Nucleation of superconductivity in a film in a reversing magnetic field

The linearized Ginzburg–Landau operator H = −∂²/∂x² + (−i∂/∂y − A(x))² + V(x) acts in the continuum strip, with ∂ψ/∂x = ½ψ at x = 0 and ∂ψ/∂x = 0 at x = 1. The field B = A′ is 1 for 0 < x < 0.5 and −1 for 0.5 < x < 1, and A(0) = 0. V is 0.5 for 0 < x < 0.5, and otherwise 0. Enclose E, the bottom of the spectrum.

Bounds are rounded outwards (lower ones down, upper ones up), and the least values of G and the parabolas' minima are rounded down. Gaps come from the printed numbers.

Here A = x and −x + 1 in turn. For ψ = e^(iky)f(x), the potential for f is (A − k)² + V, with lowest level E(k).

From above, take f = 3 + 2x − x² on 0 < x < 1.
x | ∫f² | ∫f′² | ∫Af² | ∫A²f²
0 to 0.5 | 2813/480 | 7/6 | 3017/1920 | 7267/13440
0.5 to 1 | 3683/480 | 1/6 | 721/384 | 8303/13440
The best k is ⟨A⟩ ≈ 0.2548, with energy 0.0985 + 0.0856 − 0.0649 + 0.5490 (the last from V and the boundary), so E ≤ 0.669.

At k = 0.3, for any continuous F, expanding ∫(f′ + Ff)² ≥ 0 bounds E(k) by the least of G = F′ − F² + (A − 0.3)² + V.
x | F | G | least
0 to 0.25 | −0.5 + 0.32x | 0.66 − 0.28x + 0.8976x² | 0.638
0.25 to 0.5 | −0.49 + 0.28x | 0.6299 − 0.3256x + 0.9216x² | 0.606
0.5 to 0.75 | −0.71 + 0.72x | 0.7059 − 0.3776x + 0.4816x² | 0.637
0.75 to 1 | −0.65 + 0.64x | 0.7075 − 0.568x + 0.5904x² | 0.613
The boundary terms have the right sign, as F(0) = −0.5 ≥ −0.5 and F(1) = −0.01 ≤ 0, so E(0.3) ≥ 0.606, against an uncertified estimate of 0.667.

A ranges from 0 to 0.5, and beyond those k the potential only rises. In between, E(k) − k² is a minimum of functions linear in k, so it's concave and lies above its chords. Fine step potentials bound E(k) at each node:
k | E(k) ≥ | parabola below E back to the last node (rounded) | its minimum
0 | 0.729 | – | –
0.5 | 0.725 | k² − 0.5080k + 0.7290 | 0.664 at 0.25
The weakest stretch, 0 to 0.5, gives E ≥ 0.664.

Finite elements at k = 0.253 give E ≤ 0.665117. Adding nodes where the bound is weakest, with each E(k) bounded to five places:
nodes | weakest k | lower | gap/max abs(B) | seconds
2 | 0.25 | 0.66495 | 1.7e-4 | 0.02
3 | 0.25 | 0.665066 | 5.1e-5 | 0.03
With 3 nodes, the parabolas stay above the unrounded upper bound outside [0, 0.3], so any minimizing k lies there.

At k = 0.253, ⟨x⟩ ≈ 0.55, ⟨(A − k)²⟩ ≈ 0.0206 and E″ ≈ 2.0, and the regions hold 0.4257 and 0.5743 of the state (uncertified).